8 to 104 fermions held together by a Coulomb-plus-linear potential

N identical fermions move in the three-dimensional continuum at zero total momentum, with H = Σpᵢ²/2m + Σv(rᵢⱼ) over all pairs and v(r) = r − 2/r. Units are ħ = m = 1. They have three spin states. Bound the bottom E of the spectrum when these hold 3 + 3 + 2, 4 + 4 + 4, 10 + 10 + 9 or 35 + 35 + 34 particles.

Bounds are rounded outwards (lower ones down, upper ones up), with each boson energy in the summary rounded up. Gaps come from the printed numbers.

Pairs. At zero total momentum H is the sum over pairs of ap² + v with a = 2/N (Hall–Post), so an even pair is above that operator's lowest even level, and an odd pair above its lowest odd one. Even pairs outnumber odd ones by at most Σ(column − row) over the Young diagram whose columns are the spin populations.
Stars. H is also half the sum, over each choice of a central particle, of the others moving independently around it in ap² + v with a = 1/(N − 1) (Lévy-Leblond). They must fill its levels by Pauli's rule. Let Fₙ be the sum of the lowest n states; labels such as 1p count the levels within a partial wave. A spin state with n particles then contributes [(N − n)Fₙ + nFₙ₋₁]/2.
Upper bounds come from determinants of oscillator orbitals, the lowest being exp(−r²/2s), filled in the order x, y, z, xx, xy, xz, yy, …. With Q quanta, their internal kinetic energy is (Q + (3/2)(N − 1))/2s, and their potential energy is a sum of Talmi integrals Iₖ, the means of v in the densities r²ᵏ exp(−r²/2s). As v is concave in r², any tangent α + λr² lies above it, and that solvable problem bounds E from the same side (envelope theory).

N = 3 + 3 + 2. At a = 1/4 the even and odd levels are at least −3.636 and 0.030. The diagram gives 0, so at least 14 of the 28 pairs are odd, and E ≥ 14 × (−3.636) + 14 × 0.030 ≥ −50.5. At a = 1/7 the lowest states are at or above −6.788 (1s) and −1.097 (1p ×3), so E ≥ 5 F₃ + 6 F₂ + F₁ = 5 × (−8.982) + 6 × (−7.885) + 1 × (−6.788) ≥ −99.1. The determinant has Q = 5 and ⟨H⟩ = 7.75/s + 12I₀ + 12I₁ + 4I₂. At s = 0.132, I₀, I₁, … ≈ −3.8124, −2.1551, −1.4149, so ⟨H⟩ ≈ 58.71 − 77.27 and E ≤ −18.5. The tangent at r = 0.882 has α ≈ −2.960 and λ ≈ 2.024, so E ≤ 28α + 15.5√(16λ) ≤ 5.4.

N = 4 + 4 + 4. At a = 1/6 the even and odd levels are at least −5.754 and −0.755. The diagram gives −6, so at least 36 of the 66 pairs are odd, and E ≥ 30 × (−5.754) + 36 × (−0.755) ≥ −199.8. At a = 1/11 the lowest states are at or above −10.865 (1s) and −2.315 (1p ×3), so E ≥ 12 F₄ + 6 F₃ = 12 × (−17.810) + 6 × (−15.495) ≥ −306.7. The determinant has Q = 9 and ⟨H⟩ = 12.75/s + (93/4)I₀ + (63/2)I₁ + (45/4)I₂. At s = 0.0791, I₀, I₁, … ≈ −5.2251, −3.1842, −2.3080, so ⟨H⟩ ≈ 161.19 − 247.75 and E ≤ −86.5. The tangent at r = 0.714 has α ≈ −3.8447 and λ ≈ 3.4476, so E ≤ 66α + 25.5√(24λ) ≤ −21.7.

N = 10 + 10 + 9. At a = 2/29 the even and odd levels are at least −14.40 and −3.29. The diagram gives −98, so at least 252 of the 406 pairs are odd, and E ≥ 154 × (−14.40) + 252 × (−3.29) ≥ −3047. At a = 1/28 the lowest states are at or above −27.95 (1s), −6.83 (1p ×3), −6.79 (2s) and −2.75 (1d ×5), so E ≥ 19 F₁₀ + 20 F₉ + 4.5 F₈ = 19 × (−68.98) + 20 × (−66.23) + 4.5 × (−63.48) ≥ −2921. The determinant has Q = 43 and ⟨H⟩ = 42.5/s + (5497/64)I₀ + (2987/16)I₁ + (59/32)I₂ + (1491/16)I₃ + (2457/64)I₄. At s = 0.0339, I₀, I₁, … ≈ −8.373, −5.386, −4.152, −3.425, −2.925, so ⟨H⟩ ≈ 1254 − 2164 and E ≤ −910. The tangent at r = 0.552 has α ≈ −5.159 and λ ≈ 6.851, so E ≤ 406α + 85√(58λ) ≤ −400.

N = 35 + 35 + 34. At a = 1/52 the even and odd levels are at least −51.98 and −12.91. The diagram gives −1648, so at least 3502 of the 5356 pairs are odd, and E ≥ 1854 × (−51.98) + 3502 × (−12.91) ≥ −141582. At a = 1/103 the lowest states are at or above −102.99 (1s), −25.71 (1p ×3), −25.70 (2s), −11.35 (1d ×5), −11.33 (2p ×3), −11.32 (3s), −6.27 (1f ×7), −6.24 (2d ×5), −6.22 (3p ×3), −6.21 (4s) and −3.86 (1g ×9), so E ≥ 69 F₃₅ + 70 F₃₄ + 17 F₃₃ = 69 × (−427.14) + 70 × (−423.28) + 17 × (−419.42) ≥ −66233. The determinant has Q = 311 and ⟨H⟩ = 232.75/s + ⟨V⟩. At s = 0.00935, ⟨H⟩ ≈ 24893 − 46882 and E ≤ −21989. The tangent at r = 0.368 has α ≈ −7.96817 and λ ≈ 21.4245, so E ≤ 5356α + 465.5√(208λ) ≤ −11602.

Summary. The first bound puts every pair in the even level. The gap is between the best lower bound and the upper one, relative to the trial state's kinetic energy.
N | no Pauli rule | parity | stars | upper bound | gap
3 + 3 + 2 | −101.9 | −50.5 | −99.1 | −18.5 | 55% (parity)
4 + 4 + 4 | −379.8 | −199.8 | −306.7 | −86.5 | 70% (parity)
10 + 10 + 9 | −5847 | −3047 | −2921 | −910 | 160% (stars)
35 + 35 + 34 | −278405 | −141582 | −66233 | −21989 | 178% (stars)
Subtracting the energy of a Gaussian state of as many bosons proves that antisymmetry costs at least −50.5 + 84.8 = 34.3 for N = 8, −199.8 + 319.8 = 120.0 for N = 12, −2921 + 4955 = 2034 for N = 29 and −66233 + 236253 = 170020 for N = 104.